A trapped particle with a non-parabolic dispersion

(a) A particle on the line has the energy K + 4x², with ħ = 1 and K = 2p⁴ + 4p² − 2p, where p is its momentum. Enclose its lowest level, written 4E₀.
(b) As in (a), with K = 2p⁴ + 4p² − 4p.
(c) As in (a), with K = 2p⁴ + 4p² − 16p.

Bounds are rounded outwards (lower ones down, upper ones up). Gaps and percentages come from the rounded numbers as printed.

(a) In momentum space the trap acts as the kinetic energy and K as the potential. Renaming p as x and dividing by 4 gives H = −d²/dx² + V. Here V = x⁴/2 + x² − x/2.

For real W(x), integrating ‖ψ′ + Wψ‖² by parts gives H = A†A + U, with A = d/dx + W and U = V + W′ − W². As A†A ≥ 0, E₀ ≥ inf U, and a number lies under U if the difference can be written with no negative term.

With W = ax, U = x⁴/2 + (1 − a²)x² − x/2 + a, and inf U is largest near a = 1.05. For W = x,
  W′ = 1 and W² = x²
  U = x⁴/2 − x/2 + 1
  U − 19/25 = x⁴/2 − x/2 + 6/25 = (1/2)(x² − 2/5)² + (2/5)(x − 5/8)² + 3/800 ≥ 0
so E₀ ≥ 19/25 = 0.76.

With W = bx + a, U = x⁴/2 + (1 − b²)x² − (2ab + 1/2)x + b − a², and inf U is largest near a = −0.208 and b = 1.20. For W = 6x/5 − 1/5,
  W′ = 6/5 and W² = 36x²/25 − 12x/25 + 1/25
  U = x⁴/2 − 11x²/25 − x/50 + 29/25
  U − 31/30 = x⁴/2 − 11x²/25 − x/50 + 19/150 = (1/2)(x² − 1/2)² + (3/50)(x − 1/6)² ≥ 0
so E₀ ≥ 31/30 > 1.033.

Upper bound. The mean energy of any trial state is at least E₀. Take ψ = φ = e^(−3(x − 1/8)²/4), so that ψ′/φ = 3/16 − 3x/2. Averaging over the normalized φ², x is Gaussian with mean 1/8 and variance 1/3, so ⟨x⟩ = 1/8, ⟨x²⟩ = 67/192 and ⟨x⁴⟩ = 4483/12288. Then
  kinetic = ⟨9x²/4 − 9x/16 + 9/256⟩ = 201/256 − 9/128 + 9/256 = 3/4
  potential = ⟨x⁴/2 + x² − x/2⟩ = 4483/24576 + 67/192 − 1/16 = 3841/8192
and E₀ ≤ 3/4 + 3841/8192 = 9985/8192 < 1.219.

So 1.033 ≤ E₀ ≤ 1.219, a gap of 15% of the zero-point energy (1.27). Numerically (uncertified) E₀ ≈ 1.2104. On the same scale the lower bounds 0.760 and 1.033 miss it by 35% and 14%, and the upper by 0.68%.

(b) Here V = x⁴/2 + x² − x.

With W = ax, U = x⁴/2 + (1 − a²)x² − x + a, and inf U is largest near a = 0.927. For W = x,
  W′ = 1 and W² = x²
  U = x⁴/2 − x + 1
  U − 3/8 = x⁴/2 − x + 5/8 = (1/2)(x² − 1/2)² + (1/2)(x − 1)² ≥ 0
so E₀ ≥ 3/8 = 0.375.

With W = bx + a, U = x⁴/2 + (1 − b²)x² − (2ab + 1)x + b − a², and inf U is largest near a = −0.406 and b = 1.23. For W = 6x/5 − 2/5,
  W′ = 6/5 and W² = 36x²/25 − 24x/25 + 4/25
  U = x⁴/2 − 11x²/25 − x/25 + 26/25
  U − 9/10 = x⁴/2 − 11x²/25 − x/25 + 7/50 = (1/2)(x² − 1/2)² + (3/50)(x − 1/3)² + 1/120 ≥ 0
so E₀ ≥ 9/10 = 0.9.

Upper bound. Take ψ = φ = e^(−3(x − 1/4)²/4), so that ψ′/φ = 3/8 − 3x/2. Averaging over the normalized φ², x is Gaussian with mean 1/4 and variance 1/3, so ⟨x⟩ = 1/4, ⟨x²⟩ = 19/48 and ⟨x⁴⟩ = 355/768. Then
  kinetic = ⟨9x²/4 − 9x/8 + 9/64⟩ = 57/64 − 9/32 + 9/64 = 3/4
  potential = ⟨x⁴/2 + x² − x⟩ = 355/1536 + 19/48 − 1/4 = 193/512
and E₀ ≤ 3/4 + 193/512 = 577/512 < 1.127.

So 0.900 ≤ E₀ ≤ 1.127, a gap of 17% of the zero-point energy (1.34). Numerically (uncertified) E₀ ≈ 1.1169. On the same scale the lower bounds 0.375 and 0.900 miss it by 55% and 16%, and the upper by 0.75%.

(c) Here V = x⁴/2 + x² − 4x.

With W = ax², U = (1/2 − a²)x⁴ + x² + (2a − 4)x, and inf U is largest near a = 0.661. For W = x²/2,
  W′ = x and W² = x⁴/4
  U = x⁴/4 + x² − 3x
  U + 7/4 = x⁴/4 + x² − 3x + 7/4 = (x − 1)²[(1/4)(x + 1)² + 3/2] ≥ 0
so E₀ ≥ −7/4 = −1.75.

With W = bx + a, U = x⁴/2 + (1 − b²)x² − (2ab + 4)x + b − a², and inf U is largest near a = −1.35 and b = 1.48. For W = 7x/5 − 7/5,
  W′ = 7/5 and W² = 49x²/25 − 98x/25 + 49/25
  U = x⁴/2 − 24x²/25 − 2x/25 − 14/25
  U + 11/10 = x⁴/2 − 24x²/25 − 2x/25 + 27/50 = (x − 1)²[(1/2)(x + 1)² + 1/25] ≥ 0
so E₀ ≥ −11/10 = −1.1.

With W = kx² + bx + a, U = (1/2 − k²)x⁴ − 2bkx³ + (−2ak − b² + 1)x² + (−2ab + 2k − 4)x + b − a², and inf U is largest near a = −1.28, b = 1.07 and k = 0.448. For W = 9x²/20 + 53x/50 − 127/100,
  W′ = 9x/10 + 53/50 and W² = 81x⁴/400 + 477x³/500 − 97x²/5000 − 6731x/2500 + 16129/10000
  U = 119x⁴/400 − 477x³/500 + 5097x²/5000 − 1019x/2500 − 5529/10000
  U + 76/125 = (x − 1/3)²[(119/400)(x − 2267/1785)² + 101/63000] + (169/153000)(x − 47/39)² ≥ 0
so E₀ ≥ −76/125 = −0.608.

Upper bound. Take ψ = φ = e^(−(x − 5/6)²), so that ψ′/φ = 5/3 − 2x. Averaging over the normalized φ², x is Gaussian with mean 5/6 and variance 1/4, so ⟨x⟩ = 5/6, ⟨x²⟩ = 17/18 and ⟨x⁴⟩ = 1109/648. Then
  kinetic = ⟨4x² − 20x/3 + 25/9⟩ = 34/9 − 50/9 + 25/9 = 1
  potential = ⟨x⁴/2 + x² − 4x⟩ = 1109/1296 + 17/18 − 10/3 = −1987/1296
and E₀ ≤ 1 − 1987/1296 = −691/1296 < −0.533.

So −0.608 ≤ E₀ ≤ −0.533, a gap of 3.9% of the zero-point energy (1.94). Numerically (uncertified) E₀ ≈ −0.5570. On the same scale the lower bounds −1.750, −1.100 and −0.608 miss it by 61%, 28% and 2.6%, and the upper by 1.2%.